Beyond T2 with three-electron density matrices: the H₆²⁺ pyramid at 1 Å, (4e, 6o)

The 6 protons form a pentagonal pyramid (apex last), whose edges all have the length 1 Å. H is the Coulomb Hamiltonian of 4 electrons in all 6 orbitals of STO-6G, taken as natural orbitals of the lowest ¹A′. This finite model is defined by its integrals in double precision, and its lower bounds say nothing about the continuum.

Orbitals (Cs labels; main atomic weights):
1 (a′): σ; H6 1s 33%, H3/H5 1s 27%, H1/H2 1s 26%
2 (a″): σ; H3/H5 1s 65%, H1/H2 1s 35%
3 (a′): σ; H1/H2 1s 56%, H4 1s 33%
4 (a″): σ*; H1/H2 1s 65%, H3/H5 1s 35%
5 (a′): σ*; H6 1s 66%, H1/H2 1s 15%
6 (a′): σ*; H3/H5 1s 54%, H4 1s 42%

The determinant Φ with occupations |220000⟩ lies at −1.6590 hartree. E is H's lowest singlet eigenvalue, in millihartree (mEh) from there, and −E will be called the correlation energy. How much of the gap that the two-electron conditions leave do the four three-electron conditions close, and which of them matter?

Energy bounds are rounded outwards (lower ones down, upper ones up). The gaps and percentages that follow come from the printed numbers, and are rounded up where marked ≤.

⟨H⟩ is linear in the one- and two-electron density matrices (the moments), so its minimum under conditions that every state obeys is a lower bound, here certified in interval arithmetic. The minimizing moments are called the optimum. With annihilators a, occupations n = a†a and their total N, ⟨B†B⟩ ≥ 0 for any linear combination B of monomials aa (D), a†a† (Q) or a†a (G). For aaa (T1) or a†aa (T2), the three-electron terms cancel in ⟨B†B + BB†⟩ ≥ 0. The moments are spin-invariant, and obey the sum rules ⟨X(N − 4)⟩ = ⟨XS_z⟩ = 0 for X = 1 or a†a.

Full CI (57 ¹A′ functions) gives a state Ψ with the leading weights |220000⟩ 0.483, |202000⟩ 0.482, |111100⟩ 0.022, |200011⟩ 0.0065, |020020⟩ 0.0019, |002020⟩ 0.0018. With such a weight, Φ may lie well above the Hartree–Fock determinant, which would make relative gaps look smaller. Another singlet has practically the same energy, so an optimum may resemble a mixture of states more than Ψ. Ψ proves E ≤ −103.6618 and is numerically exact, so a lower bound's gap to that is its own slack. With two-electron moments alone:
conditions | E ≥ | gap | gap over −E | seconds
DQG | −125.0 | 21.3382 | 21% | 0.06
DQG+T1 | −121.21 | 17.5482 | 17% | 0.1
DQG+T1+T2 | −108.37 | 4.7082 | 4.5% | 0.5

T1 and T2 each ask only that a sum of two squares be positive. With three-electron moments as further unknowns, each square can be held positive alone: ⟨B†B⟩ ≥ 0 for B of type aaa (D3) and a†a†a† (Q3), which add up to T1, and a†aa (E3) and a†a†a (F3), which add up to T2. The sum rules, now also with X = a†a†aa, tie the 4 electron triples to the 6 pairs. The unknowns grow from 204 to 1,579, and the new conditions are matrices of these sizes, by spatial symmetry.
operators | a′ | a″
D3, Q3, spin 1/2 | 36 | 34
D3, Q3, spin 3/2 | 8 | 12
E3, F3, spin 1/2 | 112 | 104
E3, F3, spin 3/2 | 44 | 46

Each line below adds some of them to DQG+T1+T2. An eigenvalue is the least value of a condition's mean square over B with coefficients of norm 1, and the last column has those below −10⁻⁵ of the conditions left out, at the optimum found. That optimum is uncertified. Its three-electron moments do not enter ⟨H⟩ and need not be unique, so one violated inequality can sometimes be mended at no cost, even where the whole condition cannot.
added | E ≥ | gap over −E | share of the DQG+T1+T2 gap closed | seconds | eigenvalues
D3 and Q3 | −106.29 | 2.5% | 44% | 4.1 | E3 −0.0063, F3 −0.0064
E3 | −103.6645 | 0.0026% | 99.9% | 4.8 | –
F3 | −107.70 | 3.9% | 14% | 3.7 | D3 −0.0042, E3 −0.0099
E3 and F3 | −103.6645 | 0.0026% | 99.9% | 5.7 | –
all four | −103.6619 | ≤ 0.000097% | 99.998% | 8.6 | –

With D3 and Q3, the optimum violates F3, for example on orbitals 1, 2, 3 [σ] and 4, 6 [σ*]. Take B₁ = a†₂↑a†₆↓a₃↓, B₂ = a†₃↑a†₆↓a₂↓ and B₃ = a†₁↑a†₁↓a₄↓.
rounded mean of | Ψ | optimum
B₁†B₁ = (1−n₂↑)n₃↓(1−n₆↓) = n₃↓ − n₂↑n₃↓ − n₃↓n₆↓ + n₂↑n₃↓n₆↓ | 0.4922 | 0.2561
B₂†B₂ = n₂↓(1−n₃↑)(1−n₆↓) | 0.4925 | 0.2558
B₃†B₃ = (1−n₁↑)(1−n₁↓)n₄↓ | 0.0010 | 0.0010
B₁†B₂ = −(1−n₆↓)a†₃↑a†₃↓a₂↓a₂↑ | 0.4848 | 0.2404
B₁†B₃ = a†₃↓a₆↓a₂↑a†₁↑a†₁↓a₄↓ = −a†₁↑a†₁↓a†₃↓a₆↓a₄↓a₂↑ | −0.0005 | −0.0058
B₂†B₃ = a†₂↓a₆↓a₃↑a†₁↑a†₁↓a₄↓ = −a†₁↑a†₁↓a†₂↓a₆↓a₄↓a₃↑ | −0.0005 | 0.0055
For B = B₁ − B₂ + 2B₃, the last column gives ⟨B†B⟩ = 0.2561 + 0.2558 + 4×0.0010 − 2×0.2404 − 4×0.0058 − 4×0.0055 = −0.0101, against 0.0191 in Ψ. T2 lets this pass, because the optimum's ⟨BB†⟩ is about 3.9, which makes up for it. Imposing this 3×3 block alone gives E ≥ −106.25, closing 1.5% of the gap of that rung.

With F3, the optimum violates E3, for example on orbitals 2, 3 [σ] and 4, 5, 6 [σ*]. Take B₁ = a†₆↑a₅↑a₃↑ and B₂ = a†₂↑a₅↑a₄↑.
rounded mean of | Ψ | optimum
B₁†B₁ = n₃↑n₅↑(1−n₆↑) = n₃↑n₅↑ − n₃↑n₅↑n₆↑ | 0.0019 | 0.0013
B₂†B₂ = (1−n₂↑)n₄↑n₅↑ | 0.0001 | 0.0002
B₁†B₂ = n₅↑a†₂↑a†₃↑a₆↑a₄↑ | 0.0000 | 0.0018
In the last column the cross term's size exceeds the Cauchy–Schwarz limit √(0.0013×0.0002) = 0.0005. For B = B₁ − B₂, ⟨B†B⟩ = 0.0013 + 0.0002 − 2×0.0018 = −0.0021, against 0.0020 in Ψ. T2 lets this pass, because the optimum's ⟨BB†⟩ is about 0.51, which makes up for it. Imposing this 2×2 block alone gives E ≥ −107.59, closing 2.7% of the gap of that rung.

The optima can be compared with Ψ. In this selection, n with no arrow counts both spins, and S is an orbital's spin.
rounded mean of | Ψ | all four | DQG+T1+T2 | DQG
n₁ | 1.966 | 1.966 | 1.958 | 1.953
n₂, n₃ | 0.993 | 0.980 | 0.981 | 0.977
n₄ | 0.024 | 0.030 | 0.031 | 0.035
n₅ | 0.015 | 0.015 | 0.018 | 0.025
n₆ | 0.009 | 0.030 | 0.031 | 0.034
a†₃↑a†₃↓a₂↓a₂↑ | −0.485 | −0.242 | −0.238 | −0.237
a†₅↑a†₅↓a₁↓a₁↑ | −0.060 | −0.060 | −0.062 | −0.100
a†₄↑a†₄↓a₁↓a₁↑ | −0.030 | −0.024 | −0.028 | −0.036
S₁·S₂ | −0.011 | −0.011 | −0.013 | −0.008
S₁·S₃ | −0.011 | −0.011 | −0.013 | −0.008

So −103.6619 ≤ E ≤ −103.6618. The three-electron conditions close the gap to 0.0001 mEh, for 17 times the run time.